Bounds on the width of the lowest band of a planar rotor in the potential 4 cos φ + 6 cos 4φ

A planar rotor has H = (n − g)² + V in units of its rotational constant, with V = 4 cos φ + 6 cos 4φ and n = −i d/dφ on functions of period 2π. A flux of g quanta threads its ring. Bound the width of the lowest band, Δ, which is the ground energy at g = ½ minus that at g = 0.

Bounds, including derived ones, are rounded outwards (lower ones down, upper ones up). The relative width of Δ's interval comes from the printed numbers.

Gauging g away makes ψ periodic at g = 0 and antiperiodic at g = ½. Let E₀ be the lowest periodic level, and E₊ and E₋ the lowest even and odd antiperiodic ones, so that Δ = min(E₊, E₋) − E₀. In z = cos φ, V = 48z⁴ − 48z² + 4z + 6. Each of these states has the sign of a known function G, so μₜ = ∫zᵗ Gψ dφ are moments of a positive measure (Handy and Bessis). Write (H − E)Gh = GR, with primes for d/dz. Then ∫GRψ = 0 for h = zᵗ is their recursion, and their Hankel minors are nonnegative.
For E₀, with G = 1 and μ₀ = 1:
  R = (z² − 1)h″ + zh′ + (48z⁴ − 48z² + 4z + 6 − E)h
  48μₜ₊₄ − 48μₜ₊₂ + 4μₜ₊₁ + [(t² + 6) − E]μₜ − t(t − 1)μₜ₋₂ = 0
  μ₄ = (−6 + E − 4μ₁ + 48μ₂)/48
  μ₅ = (−7μ₁ + Eμ₁ − 4μ₂ + 48μ₃)/48
  μ₆ = (−4 + E − 4μ₁ + 38μ₂ + Eμ₂ − 4μ₃)/48
  μ₂μ₄ − μ₃² = (−6μ₂ + Eμ₂ − 4μ₁μ₂ + 48μ₂² − 48μ₃²)/48 ≥ 0
For E₊, with G = cos(φ/2) and μ₀ = 1:
  R = (z² − 1)h″ + (2z − 1)h′ + (48z⁴ − 48z² + 4z + 6.25 − E)h
  48μₜ₊₄ − 48μₜ₊₂ + 4μₜ₊₁ + [0.25(4t² + 4t + 25) − E]μₜ − tμₜ₋₁ − t(t − 1)μₜ₋₂ = 0
  μ₄ = (−25 + 4E − 16μ₁ + 192μ₂)/192
  μ₅ = (4 − 33μ₁ + 4Eμ₁ − 16μ₂ + 192μ₃)/192
  μ₆ = (−17 + 4E − 8μ₁ + 143μ₂ + 4Eμ₂ − 16μ₃)/192
  μ₂μ₄ − μ₃² = (−25μ₂ + 4Eμ₂ − 16μ₁μ₂ + 192μ₂² − 192μ₃²)/192 ≥ 0
For E₋, with G = sin(φ/2) and μ₀ = 1:
  R = (z² − 1)h″ + (2z + 1)h′ + (48z⁴ − 48z² + 4z + 6.25 − E)h
  48μₜ₊₄ − 48μₜ₊₂ + 4μₜ₊₁ + [0.25(4t² + 4t + 25) − E]μₜ + tμₜ₋₁ − t(t − 1)μₜ₋₂ = 0
  μ₄ = (−25 + 4E − 16μ₁ + 192μ₂)/192
  μ₅ = (−4 − 33μ₁ + 4Eμ₁ − 16μ₂ + 192μ₃)/192
  μ₆ = (−17 + 4E − 24μ₁ + 143μ₂ + 4Eμ₂ − 16μ₃)/192
  μ₂μ₄ − μ₃² = (−25μ₂ + 4Eμ₂ − 16μ₁μ₂ + 192μ₂² − 192μ₃²)/192 ≥ 0

An h with R > 0 contradicts this, and so excludes E. For G = 1 and E = −3.4,
  h = −z⁸ + 2z⁶ − 0.8z⁵ − 0.7z⁴ + 0.6z³ − 0.37z² + 0.46z − 0.074
  h′ = −8z⁷ + 12z⁵ − 4z⁴ − 2.8z³ + 1.8z² − 0.74z + 0.46
  h″ = −56z⁶ + 60z⁴ − 16z³ − 8.4z² + 3.6z − 0.74
  R = −48z¹² + 144z¹⁰ − 42.4z⁹ − 203z⁸ + 75.2z⁷ + 159.44z⁶ − 37.04z⁵ − 61.172z⁴ + 3.48z³ + 8.834z² + 0.888z + 0.0444
R is positive for −1 < z < 1, with minimum 0.0056 at z ≈ −0.570. Here h changes sign at z ≈ 0.181. Kept only where h < 0, so that hR < 0, the test function is a trial state of energy below E, so E₀ < −3.4.
For G = sin(φ/2) and E = −3.7,
  h = z⁸ − 2z⁶ + 0.4z⁵ + 0.4z⁴ − 0.1z³ + 0.79z² − 0.29z + 0.1986
  h′ = 8z⁷ − 12z⁵ + 2z⁴ + 1.6z³ − 0.3z² + 1.58z − 0.29
  h″ = 56z⁶ − 60z⁴ + 8z³ + 4.8z² − 0.6z + 1.58
  R = 48z¹² − 144z¹⁰ + 23.2z⁹ + 197.15z⁸ − 24z⁷ − 139.58z⁶ − 3.54z⁵ + 45.1928z⁴ + 8.485z³ − 3.1923z² − 0.4911z + 0.10607
R is positive for −1 < z < 1, with minimum 0.0012 at z ≈ −0.975. As h > 0 too, the local energy E + R/h exceeds E, and E₋ > −3.7 (Barta).
The table has the best bounds found as more moments are used, each with an exactly checked h. Diagonalization guides the search for E.

moments up to | E₀ | E₊ | E₋ | Δ | seconds
z⁴ | [−8.9, 10.1] | [−8.7, 10.3] | [−8.7, 10.4] | ≤ 19.2 | 0.1
z⁶ | [−8.4, 3.2] | [−5.1, 6.0] | [−8.4, 3.2] | ≤ 11.6 | 0.1
z⁸ | [−4.8, 2.2] | [−4.5, 3.0] | [−4.6, −2.1] | ≤ 2.7 | 0.1
z¹⁰ | [−4.5, −2.5] | [−2.91, −2.04] | [−4.4, −2.8] | ≤ 1.7 | 0.1
z¹² | [−3.73, −3.46] | [−2.71, −2.20] | [−3.67, −3.54] | ≤ 0.19 | 0.1
z¹⁶ | [−3.6165, −3.6074] | [−2.449, −2.433] | [−3.6133, −3.6103] | ≤ 0.0062 | 0.2
z²⁰ | [−3.61205, −3.61188] | [−2.44184, −2.44161] | [−3.611737, −3.611692] | [0.000143, 0.000358] | 0.3
z²⁴ | [−3.6119644, −3.6119626] | [−2.4417139, −2.4417118] | [−3.61171606, −3.61171564] | [0.00024654, 0.00024876] | 0.5
z²⁸ | [−3.611963543, −3.611963530] | [−2.441712894, −2.441712881] | [−3.611715843, −3.611715839] | [0.000247687, 0.000247704] | 0.8

The last interval for Δ has a width of 6.9×10⁻⁵ times its midpoint. At g = ½ the ground state is odd about φ = 0 in this gauge, and the first excitation energy lies in [1.170002945, 1.170002962].

The same method gives Δ as the moment of inertia is scaled, with V and the unit of energy kept. The factor 3 was not tried, as diagonalization gives too small a Δ there.

factor | Δ
0.5 | [0.0096642, 0.0096721]
1 | [0.000247687, 0.000247704]
2 | [0.0000010149, 0.0000010166]